A sum of squares for six Majorana fermions with seven couplings

The γᵢ are Hermitian, with γᵢγⱼ + γⱼγᵢ = 2δᵢⱼ, and act on 8 states, of both fermion parities. A string is a Hermitian product such as iγ₁γ₂, and squares to 1. Enclose the lowest eigenvalue E₀ of
  (a) H = 2iγ₂γ₄ + 3γ₁γ₂γ₃γ₆ − 3γ₁γ₂γ₅γ₆ − 3γ₁γ₄γ₅γ₆ + 3γ₂γ₃γ₄γ₆ + 4γ₂γ₃γ₅γ₆ + 3γ₂γ₄γ₅γ₆
  (b) H = 2iγ₂γ₄ + γ₁γ₂γ₃γ₆ − 2γ₁γ₂γ₅γ₆ + γ₁γ₄γ₅γ₆ + 2γ₂γ₃γ₄γ₆ − 3γ₂γ₃γ₅γ₆ + 3γ₂γ₄γ₅γ₆

Bounds are rounded outwards (lower ones down, upper ones up). Unless stated otherwise, percentages come from the rounded numbers as printed.

(a) Giving each term its own lowest eigenvalue, E₀ ≥ −21. The aim is to write the energy as a constant plus squares A†A, whose means cannot be negative. Take
  A₁ = 2iγ₁γ₂ − 3γ₃γ₆ − 3γ₁γ₃γ₄γ₆ − 9γ₁γ₂γ₅γ₆ − 4γ₃γ₄γ₅γ₆ + 2iγ₁γ₂γ₃γ₅
    A₁†A₁ = 123 + 36iγ₅γ₆ − 16iγ₁γ₂γ₃γ₄γ₅γ₆ + 54γ₁γ₂γ₃γ₅ − 54γ₂γ₃γ₄γ₅ − 72γ₁γ₂γ₃γ₄ − 36iγ₃γ₆
  A₂ = 3 − 10γ₁γ₂γ₅γ₆ + 4γ₁γ₃ + 3γ₁γ₄ + 3γ₂γ₄ + 3γ₃γ₅ − 2iγ₁γ₄γ₅γ₆ − 3γ₁γ₃γ₄γ₅
    A₂†A₂ = 165 − 60γ₁γ₂γ₅γ₆ + 40iγ₂γ₄ − 60γ₁γ₄γ₅γ₆ + 80γ₂γ₃γ₅γ₆ + 60γ₂γ₄γ₅γ₆ + 60γ₁γ₂γ₃γ₆ + 60γ₂γ₃γ₄γ₆ + 24γ₁γ₂γ₃γ₄ − 12iγ₅γ₆ + 18γ₂γ₃γ₄γ₅ − 18γ₁γ₂γ₃γ₅ + 12iγ₃γ₆
Let W = A₁†A₁ + 3A₂†A₂, and compare it with the energy term by term:
operator | coefficient in W | in 60H
iγ₂γ₄ | 3·40 = 120 | 120
γ₁γ₂γ₃γ₆ | 3·60 = 180 | 180
γ₁γ₂γ₅γ₆ | 3·(−60) = −180 | −180
γ₁γ₄γ₅γ₆ | 3·(−60) = −180 | −180
γ₂γ₃γ₄γ₆ | 3·60 = 180 | 180
γ₂γ₃γ₅γ₆ | 3·80 = 240 | 240
γ₂γ₄γ₅γ₆ | 3·60 = 180 | 180
iγ₅γ₆ | 36 + 3·(−12) = 0 | 0
iγ₁γ₂γ₃γ₄γ₅γ₆ | −16 | 0
γ₁γ₂γ₃γ₅ | 54 + 3·(−18) = 0 | 0
γ₂γ₃γ₄γ₅ | −54 + 3·18 = 0 | 0
γ₁γ₂γ₃γ₄ | −72 + 3·24 = 0 | 0
iγ₃γ₆ | −36 + 3·12 = 0 | 0
1 | 123 + 3·165 = 618 | 0
So 60H = W − 618 + 16iγ₁γ₂γ₃γ₄γ₅γ₆. As ⟨W⟩ ≥ 0 and no string's mean exceeds 1 in size, E₀ ≥ (−618 − 16)/60 = −317/30 ≥ −10.5667.

For an upper bound, start from the uniform mixture with γ₂γ₃γ₅γ₆ = −1, γ₁γ₄γ₅γ₆ = 1. With c = cos θ and s = sin θ, U = exp(iθG/2) has U†PU = cP + i·sPG if P anticommutes with G. Apply U in turn for
  G = iγ₁γ₅, c₁ = 4/5, s₁ = −3/5
  G = iγ₄γ₅, c₂ = 4/5, s₂ = −3/5
  G = iγ₁γ₂, c₃ = 12/13, s₃ = −5/13
  G = iγ₂γ₄, c₄ = 24/25, s₄ = −7/25
Only products of the fixed strings have nonzero means in the starting state, so ⟨iγ₂γ₄⟩ = 0, ⟨γ₁γ₂γ₃γ₆⟩ = s₁c₄ − c₁s₂s₃s₄ = −852/1625, ⟨γ₁γ₂γ₅γ₆⟩ = −c₃s₄ = 84/325, ⟨γ₁γ₄γ₅γ₆⟩ = c₃c₄ = 288/325, ⟨γ₂γ₃γ₄γ₆⟩ = c₁s₂c₃ = −144/325, ⟨γ₂γ₃γ₅γ₆⟩ = −c₁c₂c₃c₄ = −4608/8125, ⟨γ₂γ₄γ₅γ₆⟩ = s₃ = −5/13. This gives ⟨H⟩ = 3·(−852/1625) − 3·(84/325) − 3·(288/325) + 3·(−144/325) + 4·(−4608/8125) + 3·(−5/13) = −9.7584.

Hence −10.5667 ≤ E₀ ≤ −9.7584, a gap of 8.3% of the trial energy's depth below the spectrum's mean (at 0). Numerically (uncertified) E₀ ≈ −10.5212, so the upper bound has 94% of the slack. Of the unrounded lower bound's slack in the ground state, in shares rounded to add up, the squares in turn hold 70%, 30%, and the leftover terms 0%.

(b) Term by term, E₀ ≥ −14. Take
  A₁ = 1 − 5γ₁γ₂γ₅γ₆ − γ₁γ₃ − 2γ₂γ₄ − 4iγ₁γ₄γ₅γ₆
    A₁†A₁ = 47 − 10γ₁γ₂γ₅γ₆ + 40iγ₂γ₄ + 20γ₁γ₄γ₅γ₆ − 10γ₂γ₃γ₅γ₆ + 4γ₁γ₂γ₃γ₄
  A₂ = 3γ₂ + γ₁γ₂γ₃ + 2γ₂γ₃γ₄ + 2γ₂γ₃γ₅ + 2γ₁γ₅γ₆ + 4γ₄γ₅γ₆
    A₂†A₂ = 38 − 12γ₁γ₂γ₅γ₆ + 24γ₂γ₄γ₅γ₆ − 20γ₂γ₃γ₅γ₆ + 8γ₁γ₂γ₃γ₆ + 16γ₂γ₃γ₄γ₆
Let W = 2A₁†A₁ + 5A₂†A₂:
operator | in W | in 40H
iγ₂γ₄ | 2·40 = 80 | 80
γ₁γ₂γ₃γ₆ | 5·8 = 40 | 40
γ₁γ₂γ₅γ₆ | 2·(−10) + 5·(−12) = −80 | −80
γ₁γ₄γ₅γ₆ | 2·20 = 40 | 40
γ₂γ₃γ₄γ₆ | 5·16 = 80 | 80
γ₂γ₃γ₅γ₆ | 2·(−10) + 5·(−20) = −120 | −120
γ₂γ₄γ₅γ₆ | 5·24 = 120 | 120
γ₁γ₂γ₃γ₄ | 2·4 = 8 | 0
1 | 2·47 + 5·38 = 284 | 0
So 40H = W − 284 − 8γ₁γ₂γ₃γ₄. Thus E₀ ≥ (−284 − 8)/40 = −73/10 = −7.3.

For an upper bound, start from the uniform mixture with iγ₂γ₄ = iγ₅γ₆ = −1. Apply U in turn for
  G = iγ₃γ₄, c₁ = 15/17, s₁ = 8/17
  G = iγ₃γ₅, c₂ = 4/5, s₂ = 3/5
  G = γ₁γ₄γ₅γ₆, c₃ = 12/13, s₃ = −5/13
Then ⟨iγ₂γ₄⟩ = −c₁c₃ = −180/221, ⟨γ₁γ₂γ₃γ₆⟩ = ⟨γ₁γ₄γ₅γ₆⟩ = 0, ⟨γ₁γ₂γ₅γ₆⟩ = −c₁s₃ = 75/221, ⟨γ₂γ₃γ₄γ₆⟩ = −c₁s₂ = −9/17, ⟨γ₂γ₃γ₅γ₆⟩ = s₁ = 8/17, ⟨γ₂γ₄γ₅γ₆⟩ = −c₁c₂c₃ = −144/221. This gives ⟨H⟩ = 2·(−180/221) − 2·(75/221) + 2·(−9/17) − 3·(8/17) + 3·(−144/221) = −1488/221 ≤ −6.7330.

Hence −7.3 ≤ E₀ ≤ −6.7330, a gap of 8.4% of the trial energy's depth below the spectrum's mean (at 0). Numerically E₀ ≈ −7.2317, so the upper bound has 88% of the slack. The squares hold 38%, 29%, and the leftover terms 33%.